Cutting a C₁₉H₁₃ radical with four hexagons into fragments: lower bounds in the extended Hubbard model

The molecule is C₁₉H₁₃, with the SMILES [CH2]c1cccc2cc3c(ccc4ccccc43)cc12. Its 19 carbons, numbered in that order, have one π orbital each, and the 22 bonds are 1–2–…–17, 18–19, 2–19, 6–19, 8–17, 9–18 and 12–17. The Hamiltonian is H = −t Σ hᵢⱼ + U Σ nᵢ↑nᵢ↓ + V Σ (nᵢ − 1)(nⱼ − 1), where hᵢⱼ = Σσ (c†ᵢσ cⱼσ + h.c.) hops along a bond. Here t = 1, U = 3 and V = 0.5 on the bonds, so energies are in units of t.

We bound E₀, the lowest energy of this finite lattice model with 19 π electrons, using interacting pieces of at most six atoms.

Bounds are rounded outwards (lower ones down, upper ones up, after a tiny safety margin that can shift even round values). Gaps and percentages come from the printed numbers.

From above, the best determinant found gives −14.308 and a matrix-product state of bond dimension 200 gives E₀ ≤ −15.933, with a hopping energy of −23.8. For a lower bound, put xᵢ = nᵢ − 1 and qᵢ = xᵢ²/2. Since Σxᵢ = 0, the on-site terms equal 3Σqᵢ. If H is cut into pieces, E₀ is at least the sum of their lowest eigenvalues, each taken over all electron numbers N and spins S (Anderson's bound).

Start with the stars (an atom and its neighbours). A piece that lies inside a larger one is dropped. Each term is shared equally among those of the 18 pieces that contain it. Like pieces share a row.

piece | how many | N, S | energy ≥
−h₁₂ − (1/2)(h₂₃ + h₂,₁₉) + 3q₁ + q₂ + q₃ + (3/4)q₁₉ + (1/2)x₁x₂ + (1/4)(x₂x₃ + x₂x₁₉) | 1 | 4, 1 | −1.765
−(1/2)(h₂₃ + h₃₄) + q₂ + q₃ + q₄ + (1/4)(x₂x₃ + x₃x₄) | 4 | 3, 1/2 | −1.001
−(1/2)(h₂,₁₉ + h₆,₁₉ + h₁₈,₁₉) + q₂ + q₁₈ + (3/4)(q₆ + q₁₉) + (1/4)(x₂x₁₉ + x₆x₁₉ + x₁₈x₁₉) | 4 | 4, 1 | −1.347
−(1/2)(h₄₅ + h₅₆) + q₄ + q₅ + (3/4)q₆ + (1/4)(x₄x₅ + x₅x₆) | 5 | 3, 1/2 | −1.032
−(1/2)(h₆₇ + h₇₈) + (3/4)(q₆ + q₈) + q₇ + (1/4)(x₆x₇ + x₇x₈) | 2 | 3, 1/2 | −1.063
−(1/2)(h₇₈ + h₈₉ + h₈,₁₇) + q₇ + (3/4)(q₈ + q₉ + q₁₇) + (1/4)(x₇x₈ + x₈x₉ + x₈x₁₇) | 2 | 4, 1 | −1.373

So E₀ ≥ −1.765 − 4×1.001 − 4×1.347 − 5×1.032 − 2×1.063 − 2×1.373 = −21.189. The pieces' ground states disagree: ⟨h₂₃⟩ is 0.78 in {1, 2, 3, 19} but 1.33 in {2, 3, 4} (the trial state has 1.03), and ⟨q₁₉⟩ is 0.063 in {1, 2, 3, 19} but 0.218 in {2, 6, 18, 19} (the trial state has 0.178). Moving a little of a term to the piece where it contributes the higher energy raises the sum.

The next table tunes the shares, then adds a free-electron piece that spans the whole graph (its minimum is −Σ|one-electron levels|), and then lets overlapping pieces trade terms Sᵢ·Sⱼ, xᵢxⱼ and longer hops that cancel in the sum. A linking piece is a bond that those rings miss, with its neighbours if that makes at most six.

pieces | how many | atoms in each | equal | tuned | free piece | trades | gap/hopping energy | seconds
bonds | 22 | 2 | −36.19 | −36.12 | −23.82 | −23.82 | 33% | 5.2
stars | 18 | 3–4 | −21.19 | −18.74 | −18.73 | −18.65 | 11% | 6.3
connected triples | 32 | 3 | −23.74 | −21.79 | −20.19 | −20.11 | 18% | 14
hexagons with linking pieces | 5 | 4–6 | −20.08 | −19.59 | −18.69 | −18.51 | 11% | 14
connected sets of four | 53 | 4 | −23.82 | −18.48 | −18.47 | −17.76 | 7.7% | 95
bonds with all their neighbours | 21 | 4–6 | −21.04 | −18.15 | −18.14 | −17.12 | 5.0% | 78

For the bonds with all their neighbours, the three steps remove 57%, 0.2% and 20% of the equal shares' gap. The connected sets of four end above the hexagons with linking pieces, although the latter have up to six atoms.

Here is a whole certificate on the hexagons with linking pieces, with the shares from the column “free piece” rounded. A piece's slack is its mean in the trial state less its bound.

piece | copies | N, S | energy ≥ | slack
−0.9h₁₂ − 0.6h₂₃ − 0.7h₂,₁₉ + 3q₁ + 3.1q₂ − 0.1q₃ + 0.6q₁₉ + 0.5x₁x₂ + 0.2x₂x₃ + 0.4x₂x₁₉ | 1 | 4, 1 | −1.652 | 0.213
−0.3h₂₃ − (h₃₄ + h₄₅) − 0.6h₅₆ − 0.2h₆,₁₉ − 0.1q₂ + 3.1q₃ + 3(q₄ + q₅) + 1.7q₆ + 0.2q₁₉ + 0.3x₂x₃ + 0.1x₂x₁₉ + 0.5(x₃x₄ + x₄x₅ + x₅x₆) + 0.2x₆x₁₉ | 1 | 6, 0 | −2.367 | 0.328
−0.5(h₆₇ + h₇₈) − 0.4h₆,₁₉ − 0.2h₈₉ − 0.6(h₉,₁₈ + h₁₈,₁₉) + 1.3(q₆ + q₉) + 3(q₇ + q₁₈) + 1.7q₈ + 2.2q₁₉ + 0.5(x₆x₇ + x₇x₈ + x₉x₁₈ + x₁₈x₁₉) + 0.3(x₆x₁₉ + x₈x₉) | 1 | 6, 0 | −1.905 | 0.611
−0.3(h₈₉ + h₁₂,₁₇) − 0.1h₈,₁₇ − 0.6(h₉,₁₀ + h₁₁,₁₂) − 0.9h₁₀,₁₁ + 1.3q₈ + 1.7q₉ + 3(q₁₀ + q₁₁) + 1.4q₁₂ + q₁₇ + 0.2x₈x₉ + 0.5(x₈x₁₇ + x₉x₁₀ + x₁₀x₁₁ + x₁₁x₁₂) | 1 | 6, 0 | −1.948 | 0.561
−0.6(h₁₂,₁₃ + h₁₆,₁₇) − 0.2h₁₂,₁₇ − (h₁₃,₁₄ + h₁₄,₁₅) − 0.9h₁₅,₁₆ + 1.6q₁₂ + 3(q₁₃ + q₁₄ + q₁₅ + q₁₆) + 2q₁₇ + 0.5(x₁₂x₁₃ + x₁₂x₁₇ + x₁₃x₁₄ + x₁₄x₁₅ + x₁₅x₁₆ + x₁₆x₁₇) | 1 | 6, 0 | −3.210 | 0.305
−0.1(h₁₂ + h₂₃ + h₁₀,₁₁ + h₁₅,₁₆) − 0.3h₂,₁₉ − 0.4(h₅₆ + h₆,₁₉ + h₉,₁₀ + h₉,₁₈ + h₁₁,₁₂ + h₁₂,₁₃ + h₁₆,₁₇ + h₁₈,₁₉) − 0.5(h₆₇ + h₇₈ + h₈₉ + h₁₂,₁₇) − 0.9h₈,₁₇ | 1 | free | −7.711 | 0.840

So E₀ ≥ −1.652 − 2.367 − 1.905 − 1.948 − 3.210 − 7.711 = −18.793. The slacks add up to 2.858, which is this certificate's gap up to rounding, and 29% of that lies in the free piece. The best entry in the table of all the cuts gives −17.12 ≤ E₀ ≤ −15.933.